Contact forces on a line: energy bounds for AAABC with masses 2 : 2 : 1

Particles on a continuous line, at zero total momentum, have H = Σpᵢ²/2mᵢ − Σgᵢⱼ δ(xᵢ − xⱼ), with ħ = 1, masses m_A = 2, m_B = 2 and m_C = 1, and couplings g_AA = 1, g_AB = 3, g_AC = 4 and g_BC = −1. Like particles are bosons. Bound the bottom E of the spectrum of AAABC, and test its stability.

Bounds given as decimals are rounded outwards (lower ones down, upper ones up), and decimal values of ε down. Percentages come from the printed numbers.

Pairs. If the kinetic energy is shared out as Σaᵢⱼpᵢⱼ², with pᵢⱼ conjugate to xᵢ − xⱼ, each attractive pair contributes at least −g²/4a. With μ the reduced mass, the naive a = 1/(8μ) drops the pairs' overall motion, and Hall and Post's a = (mᵢ + mⱼ)/(2μΣm) does not. Their optimized version also mixes spectators' momenta into each pᵢⱼ (particles are numbered alphabetically). Percentages are gaps to the best upper bound, relative to its size.
The attractive pairs AA, AB and AC get a = (1/8, 1/8, 3/16) and E ≥ 3 × (−2) + 3 × (−18) + 3 × (−64/3) = −124 (161%), or a = (2/9, 2/9, 1/4) and E ≥ 3 × (−9/8) + 3 × (−81/8) + 3 × (−16) = −327/4 (72%). With p₁₂ = (p₁ − p₂)/2, p₁₄ = (p₁ − p₄)/2 − (1/17)(p₂ + p₃) + (1/17)p₅ and p₁₅ = (p₁ − p₅)/2 + (3/82)(p₂ + p₃) + (11/82)p₄, the shares can be a = (0.10158, 0.27868, 0.40408), rounded down, and E ≥ −61.31 (29%).

Orderings. Cut space into the orderings of the particles, and split each contact's g into shares y and y′ for the two orderings that meet there. In one ordering, give the particles numbers u that step up by y from left to right. Completing the squares |∂ᵢΨ + 2mᵢuᵢΨ|², with Σmu shifted to 0, absorbs those shares and leaves the energy ε = −2[Σmu² − (Σmu)²/Σm], so E ≥ min ε. One choice is y = g/2. Another is Barta's, 2mᵢuᵢ = −∂ᵢ ln ψ for ψ = exp(−Σκᵢⱼ|xᵢ − xⱼ|) with κ = μg, and then ε is ψ's local energy. Mirror images are counted together.
Here κ = 1 (AA), 3 (AB), 8/3 (AC) and −2/3 (BC).
ordering | ε for y = g/2 | 2mu from ψ | its ε
AAABC | −142/9 | −23/3, −17/3, −11/3, 29/3, 22/3 | −229/3
AAACB | −190/9 | −23/3, −17/3, −11/3, 26/3, 25/3 | −81
AABAC | −526/9 | −23/3, −17/3, 11/3, 7/3, 22/3 | −163/3
AABCA | −30 | −23/3, −17/3, 11/3, 2, 23/3 | −385/9
AACAB | −946/9 | −23/3, −17/3, 10/3, 5/3, 25/3 | −139/3
AACBA | −286/9 | −23/3, −17/3, 10/3, 7/3, 23/3 | −133/3
ABAAC | −466/9 | −23/3, −7/3, 1/3, 7/3, 22/3 | −133/3
ABACA | −1051/9 | −23/3, −7/3, 1/3, 2, 23/3 | −295/9
ACAAB | −751/9 | −23/3, −2, −1/3, 5/3, 25/3 | −313/9
BAAAC | −30 | −25/3, −5/3, 1/3, 7/3, 22/3 | −139/3
Halving is limited by ABACA, where u = (0, 3/2, 3, 5, 7) and E ≥ −2[291/2 − 28²/9] = −1051/9 (146%). Barta's choice is limited by AAACB, and gives E ≥ −81 (71%).

Best shares. Maximizing min ε, with y + y′ ≥ g at each contact, is a convex problem, whose solution is rounded here. The last column compares its multipliers with the orderings' probabilities in the best one-term trial state, each rounded so that they add up to 1.
ordering | y | ε | probability
AAABC | 0.5, 0.5, 2.59, 0.81 | −48.04 | 0.092 / 0.074
AAACB | 0.5, 0.5, 3.94, −1.81 | −48.19 | 0.083 / 0.062
AABAC | 0.5, 1.89, 0.41, 2.4 | −48.21 | 0.117 / 0.112
AABCA | 0.5, 2.2, −0.04, 1.6 | −48.23 | 0.086 / 0.096
AACAB | 0.5, 2.34, 0.06, 1.25 | −48.15 | 0.087 / 0.085
AACBA | 0.5, 2.87, −0.96, 1.75 | −48.04 | 0.085 / 0.088
ABAAC | 1.25, 1.11, 0.5, 2.77 | −48.01 | 0.130 / 0.132
ABACA | 1.48, 0.8, 1.13, 1.23 | −48.17 | 0.097 / 0.114
ACAAB | 0.89, 1.66, 0.5, 1.52 | −48.19 | 0.098 / 0.110
BAAAC | 1.75, 0.5, 0.5, 3.11 | −48.14 | 0.125 / 0.127
So E ≥ −48.23, and with six decimals in y, E ≥ −48.13 (1.3%, 0.09 s).

Upper bounds. The state exp(−Σ c × gap between neighbours) is continuous if each rate c depends only on the two groups that the gap separates, and an ordering then has weight Π1/c, as does its mirror image.
Barta's ψ has c = 23/3 (A|AABC), 25/3 (B|AAAC), 22/3 (C|AAAB), 40/3 (AA|ABC), 10 (AB|AAC), 29/3 (AC|AAB) and 17 (BC|AAA), and the weighted mean of its ε gives E ≤ −46.70. Rates (8.1, 8.4, 7, 13, 11, 10, 15) give −47.20, and a sum of six such terms gives −47.49 (2.2 s).

Result. The same method bounds the fragments, whose energies are the break-up thresholds. For the whole cluster, −48.13 ≤ E ≤ −47.49. The thresholds obey E(AAAC) ≥ −26.62, E(AABC) ≥ −25.32, E(AAAB) ≥ −21.84 and E(AAC) + E(AB) ≥ −18.65, and the rest are no lower than the last, so AAABC is stable by at least 20.